The lowest ¹S level of Sc¹⁷⁺, by a homotopy in the repulsion

Sc¹⁷⁺ has four electrons around a clamped point nucleus of charge Z = 21. In the continuum, H = Σᵢ(pᵢ²/2 − 21/rᵢ) + Σᵢ<ⱼ 1/rᵢⱼ hartree. The sector ¹S has spin 0, L = 0 and even parity, with multiplets at E₁ ≤ E₂ ≤ …. Enclose E₁, starting from the fact that E₅ and the levels below it are at least what they would be without repulsion.

Bounds on energies are rounded outwards (lower ones down, upper ones up), with the limit on Z rounded down. Gaps and distances come from the printed numbers.

In lengths 1/Z, H/Z² = H₀ + λV, where H₀ is hydrogenic, V is the repulsion and λ = 1/Z. As V ≥ 0, each level eₖ(λ) rises with λ, so a lower bound proved at one λ holds at all larger ones. Near λ = 0:
k | configuration | eₖ(0) | slope
1 | 94.9% 1s²2s² and 5.1% 1s²2p² | −5/4 ≥ −1.25000 | 1.5593
2 | 94.9% 1s²2p² and 5.1% 1s²2s² | −5/4 ≥ −1.25000 | 1.7906
3 | 96.4% 1s²2s3s and 3.6% 1s²2p3p | −85/72 ≥ −1.18056 | 1.3030
4 | 96.4% 1s²2p3p and 3.6% 1s²2s3s | −85/72 ≥ −1.18056 | 1.4300
5 | 98.8% 1s²2s4s and 1.2% 1s²2p4p | −37/32 ≥ −1.15625 | 1.1884

Temple's inequality needs a lower bound on e₂ above the trial energy. Here e₂(0) = e₁(0), which is useless at any Z. So we start higher, from ρ = e₅(0), and raise λ, if there's room, until the level beneath has nearly reached ρ. The Lehmann–Goerisch method, in ball arithmetic, then bounds all levels under ρ from below, and the best bound so far on the top one is the next ρ. The trial functions are sums of Gaussians exp(−Σ aᵢⱼ rᵢ·rⱼ), projected on ¹S.

1. λ = 0.0125, with ρ = −1.15625 ≤ e₅. First order would put e₄ at −1.1627. With 360 Gaussians (350 s) the Ritz values are −1.23064, −1.22782, −1.16437 and −1.16282, and the lower bounds −1.23078, −1.22816, −1.16914 and −1.16644. The top Ritz value is 0.00657 below ρ, and the new bound on e₄ is 0.00362 below that.
2. λ = 0.0125, with ρ = −1.16644 ≤ e₄. First order would put e₃ at −1.1643. With 320 Gaussians (250 s) the Ritz values are −1.23064, −1.22782 and −1.16437. The last isn't below ρ, so the step fails, and we keep e₃ ≥ −1.16914.
3. λ = 0.0449, with ρ = −1.16914 ≤ e₃. First order would put e₂ at −1.1696. With 280 Gaussians (210 s) the Ritz values are −1.18175 and −1.17241, and the lower bounds −1.18221 and −1.17656. The top Ritz value is 0.00327 below ρ, and the new bound on e₂ is 0.00415 below that.

So E₂ ≥ −1.17656Z² for every Z ≤ 22.2. The chain has kept 78% of the distance from e₂(0) to e₅(0). With this ρ, one vector of 240 Gaussians, reoptimized for each Z, gives the following, where gaps are relative to the upper bound's rise above e₁(0).
Z | e₁ ≤ | distance below ρ | e₁ ≥ | gap
21 (Sc¹⁷⁺) | −1.177742 | 0.001182 | −1.178545 | 1.1%
22 (Ti¹⁸⁺) | −1.180940 | 0.004380 | −1.181164 | 0.32%

For Z = 21, multiplying by 441 gives −519.739 ≤ E₁ ≤ −519.384 and E₂ − E₁ ≥ 0.52. The bare e₂(0) would have been 0.072 too low. No such chain can start above H₀'s continuum, which is no higher than −9/8 in this sector. To first order e₁ gets there at Z = 12.